Barta bounds for the odd (1,2) level of charges 4 and 1 in a plane at R = 2

An electron in ℝ² has H = −½Δ − 4/r_A − 1/r_B in atomic units, with A and B fixed 2 apart. With ξ = (r_A+r_B)/2 and η = (r_B−r_A)/2, the odd (1,2) state is y f(ξ)g(η), y being the coordinate across the axis, where f has one node and g has 2 nodes. We enclose its energy E without any integral.

Bounds are rounded outwards (lower ones down, upper ones up). Gaps come from the printed bounds.

For E = −(1/2)p², 2r_Ar_B(H−E) acts on fg as the sum of
X = −(ξ²−1)∂² − 3ξ∂ + p²(ξ²−1) − 10ξ and Y = −(1−η²)∂² + 3η∂ + p²(1−η²) − 6η.
X's second eigenvalue α and Y's third β grow with p and cancel at this level, so α + β ≥ 0 at some p proves E ≥ −(1/2)p². Barta's inequality, applied between the nodes, keeps them within the ranges of Xf/f and Yg/g for trial functions with the right numbers of nodes. These ratios have poles unless Xf and Yg vanish at the nodes.

From below, take p = 1.148, t = (ξ−1)/(ξ+1) in [0,1), and f = (ξ+1)^(2.856) e^(−1.148ξ)h(t). Then Xf/f has the term (2.296×4.356 − 10)ξ ≥ 0.001376, and the rest is −10.8414 − 9.5847t − [t(1−t)²h″ + (1.5 − 0.88t − 5.212t²)h′]/h. Put h = (t−0.4878)exp(∫v dt) with v = ℓ + (t−0.4878)(−0.288), where ℓ ≈ 0.6621 has the least degree that makes Xf vanish at 0.4878. That makes the rest
−8.9702 − 1.0122t + 2.6278t² − 2.2886t³ + 0.6282t⁴ − 0.0829t⁵,
whose turning and end values are −8.9702 at t = 0, −9.0943 at 0.29, −9.0377 at 0.75 and −9.0981 at 1. Adding the ξ term's 0.001376, α ≥ −9.097.
Put g = (η+0.187)(η−0.697)exp(∫v dη) with v = ℓ + (η+0.187)(η−0.697)(−0.013 + 0.002η), where ℓ ≈ 0.8536 + 0.0696η has the least degree that makes Yg vanish at −0.187 and 0.697. Then Yg/g = 1.3179 − 6η − 1.3179η² − (1−η²)(0.8074 + 0.1019η − 0.0122η² + 0.0013η³ + 0.0005η⁴ − (6×10⁻⁵)η⁵ + (4×10⁻⁶)η⁶) + 3η(0.8553 + 0.0760η − 0.0140η² + 0.002η³) − (−8.6515 − 3.5393η − 0.2836η² + 0.0540η³ − 0.008η⁴), the last bracket coming from differentiating the factor (η+0.187)(η−0.697). That is
9.1620 + 0.0032η + 0.0132η² + 0.0045η³ + 0.0013η⁴ + 0.0013η⁵ + 0.0005η⁶ − (6×10⁻⁵)η⁷ + (4×10⁻⁶)η⁸,
whose turning and end values are 9.1680 at η = −1, 9.1618 at −0.13 and 9.1860 at 1. So β ≥ 9.161, α + β ≥ 0.064, and E ≥ −(1/2)(1.148)² ≥ −0.6590. Here and below, coefficients are shown rounded, but each step and value uses the exact ones.

From above, take p = 1.14, and f = (ξ+1)^(2.885) e^(−1.14ξ)h(t). Then Xf/f has the term (2.28×4.385 − 10)ξ ≤ −0.0022, and the rest is −10.9053 − 9.7657t − [t(1−t)²h″ + (1.5 − 0.79t − 5.27t²)h′]/h. Put h = (t−0.4931)exp(∫v dt) with v = ℓ + (t−0.4931)(−0.426), where ℓ ≈ 0.6746 has the least degree that makes Xf vanish at 0.4931. That makes the rest
−9.1903 − 0.6294t + 2.7392t² − 3.4385t³ + 1.1167t⁴ − 0.1815t⁵,
whose turning and end values are −9.1903 at t = 0, −9.2342 at 0.16, −9.1856 at 0.52 and −9.5838 at 1. Adding the ξ term's −0.0022, α ≤ −9.187.
Put g = (η+0.187)(η−0.697)exp(∫v dη) with v = ℓ + (η+0.187)(η−0.697)(−0.013 + 0.002η), where ℓ ≈ 0.8536 + 0.0696η has the least degree that makes Yg vanish at −0.187 and 0.697. Then Yg/g = 1.2996 − 6η − 1.2996η² − (1−η²)(0.8074 + 0.1019η − 0.0122η² + 0.0013η³ + 0.0005η⁴ − (6×10⁻⁵)η⁵ + (4×10⁻⁶)η⁶) + 3η(0.8553 + 0.0760η − 0.0140η² + 0.002η³) − (−8.6515 − 3.5393η − 0.2836η² + 0.0540η³ − 0.008η⁴)
= 9.1437 + 0.0032η + 0.0315η² + 0.0045η³ + 0.0013η⁴ + 0.0013η⁵ + 0.0005η⁶ − (6×10⁻⁵)η⁷ + (4×10⁻⁶)η⁸,
whose turning and end values are 9.1680 at η = −1, 9.1436 at −0.05 and 9.1860 at 1. So β ≤ 9.186, α + β ≤ −0.001, and E ≤ −(1/2)(1.14)² ≤ −0.6498.

At p = 1.148, α's floor −9.097 becomes −10.38 with the node 0.4878 at 0.4778, −9.43 with the node 0.4878 at 0.4978 and −9.20 without the coefficient −0.288. At p = 1.148, β's floor 9.161 becomes 8.20 with the node −0.187 at −0.237, 7.85 with the node −0.187 at −0.137, 5.86 with the node 0.697 at 0.647, 6.68 with the node 0.697 at 0.747, 9.114 without the coefficient −0.013 and 9.159 without the coefficient 0.002. Without (ξ+1)^(2.856), Xf/f would fall like −6.556ξ and give no bound.

Tuning p, the nodes and the polynomials in the two exponents, of the listed degrees in t and η, gives these bounds on E. It starts from a fit to the finite-difference results below. The slack is how far the floors lie under α and β at the true p.
degrees | lower | upper | gap/(−E) | slack under α, β | time
1, 2 | −0.663 | −0.627 | 5.5% | 0.1, 0.03 | 0.1 s
1, 3 | −0.661 | −0.628 | 5.1% | 0.1, 0.003 | 0.1 s
2, 4 | −0.6550 | −0.6516 | 0.52% | 0.03, 8×10⁻⁵ | 0.2 s
2, 5 | −0.6550 | −0.6516 | 0.52% | 0.03, 7×10⁻⁶ | 0.2 s
3, 6 | −0.65340 | −0.65287 | 0.081% | 0.002, 2×10⁻⁶ | 0.2 s
4, 8 | −0.653333 | −0.653288 | 0.0069% | 0.0005, <10⁻⁶ | 0.2 s
5, 10 | −0.6533063 | −0.6533001 | 0.00095% | 3×10⁻⁵, <10⁻⁶ | 0.2 s

Finite differences, uncertified, give E ≈ −0.653305 and α = −β ≈ −9.162, with f vanishing at t ≈ 0.491 and g vanishing at η ≈ −0.187 and 0.697.